Building the Kantorovich potential of four electrons on 10 sites of a body-centred cubic lattice

A finite lattice model has four electrons, at most one per site. With coordinates in units of 1/√3, the sites are A (0,0,0), B (4,0,0), C (2,2,0), D (1,1,1), E (3,1,1), F (3,3,1), G (2,0,2), H (2,2,2), J (3,1,3), K (2,2,4). The Coulomb pair energy 60/r is rounded to w = 60, 52, 37, 31, 30, 26, 24, 21 at squared distances r² = 1, 4/3, 8/3, 11/3, 4, 16/3, 19/3, 8. The mean occupations are ρ = A 0.3, B 0.9, C 0.4, D 0.3, E 0.6, F 0.3, G 0.4, H 0.3, J 0.3, K 0.2. A plan is a mixture of configurations (lists of occupied sites) with these means, and V is the least mean repulsion of any plan. No quantum state with these occupations has less.

The pair energies are
   B  C  D  E  F  G  H  J  K
A 26 37 60 31 24 37 30 24 21
B    37 31 60 31 37 30 31 21
C       60 60 60 37 52 31 26
D          52 37 60 60 37 31
E             52 60 60 52 31
F                31 60 37 31
G                   52 60 37
H                      60 52
J                         60

Given any potential u on the sites, call a configuration's repulsion minus its sum of u its net energy. If c is the lowest of the 210 net energies, averaging gives V ≥ c + Σ u_i ρ_i. Start from the potential of ρ less the one unit of charge nearest the site (its own first), rounded: u = A 84, B 109, C 125, D 130, E 158, F 107, G 128, H 136, J 113, K 80. The lowest is BDFJ, with c = 204 − 109 − 130 − 107 − 113 = −255, so V ≥ −255 + 481.1 = 226.1.

If every lowest configuration has at most k electrons in a set S, but ρ(S) > k, raising u on S by δ gains δ(ρ(S) − k), until a fuller configuration ties. Each step scans many sets for an S with a large gain. It lists the configurations that are lowest, then one that ties with them soonest and its present net energy. A site written twice counts double, and is raised by 2δ.
1. S = ACEFK has ρ = 1.8 but gets 1 from BDFJ. BDEK has 2 there, at 226 − 109 − 130 − 158 − 80 = −251, so δ = 4. Now u = (88, 109, 129, 130, 162, 111, 128, 136, 113, 84), c = −259, V ≥ 229.3.
2. S = BCEF has ρ = 2.2 but gets 2 from BDEK, BDFJ. BCEK has 3 there, at 235 − 109 − 129 − 162 − 84 = −249, so δ = 10. Now u = (88, 119, 139, 130, 172, 121, 128, 136, 113, 84), c = −279, V ≥ 231.3.
3. S = BEGJ has ρ = 2.2 but gets 2 from BCEK, BDEF, BDEK, BDFJ. BCEJ has 3 there, at 271 − 119 − 139 − 172 − 113 = −272, so δ = 7. Now u = (88, 126, 139, 130, 179, 121, 135, 136, 120, 84), c = −293, V ≥ 232.7.
4. S = G has ρ = 0.4 but gets none from BCEJ, BCEK, BDEF, BDEK, BDFJ. BCGH has 1 there, at 245 − 126 − 139 − 135 − 136 = −291, so δ = 2. Now u = (88, 126, 139, 130, 179, 121, 137, 136, 120, 84), c = −293, V ≥ 233.5.
5. S = AGJK has ρ = 1.2 but gets at most 1 from BCEJ, BCEK, BCGH, BDEF, BDEK, BDFJ. ACEJ has 2 there, at 235 − 88 − 139 − 179 − 120 = −291, so δ = 2. Now u = (90, 126, 139, 130, 179, 121, 139, 136, 122, 86), c = −295, V ≥ 233.9.
6. S = ABEFGHJK has ρ = 3.3 but gets 3 from ACEJ, BCEJ, BCEK, BCGH, BCGK, BDEK, BDFJ. ABEH has 4 there, at 237 − 90 − 126 − 179 − 136 = −294, so δ = 1. Now u = (91, 127, 139, 130, 180, 122, 140, 137, 123, 87), c = −298, V ≥ 234.2.
7. S = AABBCCDDEFG has ρ = 5.1 but gets 5 from ABEH, ACEJ, AEFG, BCEJ, BCEK, BCGH, BCGK, BDEK, BDFJ, BEFG. ABEF has 6 there, at 224 − 91 − 127 − 180 − 122 = −296, so δ = 2. Now u = (95, 131, 143, 134, 182, 124, 142, 137, 123, 87), c = −308, V ≥ 234.4.
8. S = AABBCDDEGGJ has ρ = 5.1 but gets at most 5 from ABEF, ABEH, ACEJ, AEFG, BCEJ, BCEK, BCGH, BCGK, BDEF, BDEK, BDFJ, BEFG. ABEJ has 6 there, at 224 − 95 − 131 − 182 − 123 = −307, so δ = 1. Now u = (97, 133, 144, 136, 183, 124, 144, 137, 124, 87), c = −313, V ≥ 234.5.

The lowest configurations can now be mixed into ρ, and such a plan attains the bound:
probability | configuration | repulsion | sum of u
0.2 | ABEH | 26 + 31 + 30 + 60 + 30 + 60 = 237 | 550
0.2 | BDFJ | 31 + 31 + 31 + 37 + 37 + 37 = 204 | 517
0.1 | ACEJ | 37 + 31 + 24 + 60 + 31 + 52 = 235 | 548
0.1 | BCEG | 37 + 60 + 37 + 60 + 37 + 60 = 291 | 604
0.1 | BCGH | 37 + 37 + 30 + 37 + 52 + 52 = 245 | 558
0.1 | BCGK | 37 + 37 + 21 + 37 + 26 + 37 = 195 | 508
0.1 | BDEK | 31 + 60 + 21 + 52 + 31 + 31 = 226 | 539
0.1 | BEFG | 60 + 31 + 37 + 52 + 60 + 31 = 271 | 584
Hence V = 0.2·237 + 0.2·204 + 0.1·235 + 0.1·291 + 0.1·245 + 0.1·195 + 0.1·226 + 0.1·271 = 234.5, which is 64.4 below the mean field, Σ_{i<j} w_ij ρ_i ρ_j = 298.9. Relative to that 64.4, the gap was 13% initially, 5.0% after step 2, 1.6% after step 4, 0.47% after step 6 and 0.16% after step 7.